Quantum Max Cut on a bipartite graph with 6 vertices and 6 edges, with weights

On 6 qubits, hᵢⱼ = (1 − SWAPᵢⱼ)/2 projects on a singlet. Bound the top eigenvalue λ of Σ w hᵢⱼ over the 6 edges:
w = 3 on 2–3, 3–4, 3–6
w = 2 on 1–2, 4–5, 5–6

Bounds are rounded outwards (lower ones down, upper ones up). Percentages come from the printed bounds, and the share of λ that the matching achieves is rounded down.

Any state's score bounds λ from below. A maximum cut, {1,3,5} | {2,4,6}, takes every edge, and scores 15/2 as a product state. Singlets on the matching 1–2, 3–6, 4–5 leave 1/4 on the other edges, and score 7 + 8/4 = 9.

From above, a star of d edges has Σh ≤ (d+1)/2, so the positive parts of 2⟨h⟩ − 1 form a fractional matching. Its dual, yᵢ + yⱼ ≥ w with y = 3 on {3} and 2 on {1,5} (0 elsewhere), gives λ ≤ (15 + 7)/2 = 11.

Squares of Hermitian operators are nonnegative, and expand by h² = h and {hᵢⱼ, hᵢₖ} = (hᵢⱼ + hᵢₖ − hⱼₖ)/2.
  (6 − 5h₁₂ − 2h₂₃)² = 36 − 30h₁₂ − 15h₂₃ − 5h₁₃, weight 1
  (9 − 3h₂₃ − 5(h₃₄ + h₃₆))² = 81 − 30h₂₃ − 45(h₃₄ + h₃₆) − 7.5(h₂₄ + h₂₆) − 12.5h₄₆, weight 1
  (3 − 2(h₄₅ + h₅₆))² = 9 − 6(h₄₅ + h₅₆) − 2h₄₆, weight 5
The weighted sum is ≥ 0, with constant 36 + 81 + 5×9 = 162. Dropping non-edges, each coefficient of −h should reach 15w:
  1–2: 30
  2–3: 15 + 30 = 45
  3–4, 3–6: 45
  4–5, 5–6: 5×6 = 30
So λ ≤ 162/15 = 10.8.

Diagonalization certifies 10.61947 ≤ λ ≤ 10.61948. Measured from the lower end, the stars are 3.6% off and these squares 1.7%. At level k of a hierarchy, a semidefinite program finds the best sum of squares of degree-k polynomials in Paulis or swaps:
  Pauli level 1 (11 moments): λ ≤ 15.0001, 41% off
  swap level 1 (38 moments): λ ≤ 10.61948, <0.001% off
  Pauli level 2 (38 moments): λ ≤ 10.61948, <0.001% off
  swap level 2 (47 moments, 0.1 s): λ ≤ 10.61948, <0.001% off

Total spin 3 scores 0. For each lower total spin S, the top eigenvalue, and its bound from swap level 1 with ⟨hS²⟩ = S(S+1)⟨h⟩ imposed:
  S = 2, irrep [5,1], dimension 6 − 1 = 5: x/2 ≈ 6.407, where x⁴ − 25x³ + 198x² − 570x + 432 = 0; bound 6.408
  S = 1, irrep [4,2], dimension 15 − 6 = 9: 9.151; bound 9.222
  S = 0, irrep [3,3], dimension 20 − 15 = 5: x/2 ≈ 10.619, where x³ − 40x² + 477x − 1668 = 0; bound 10.620
Only S = 0 has a bound reaching λ.

By the printed squares alone, the matching achieves 9/10.8 ≥ 83.3% of λ.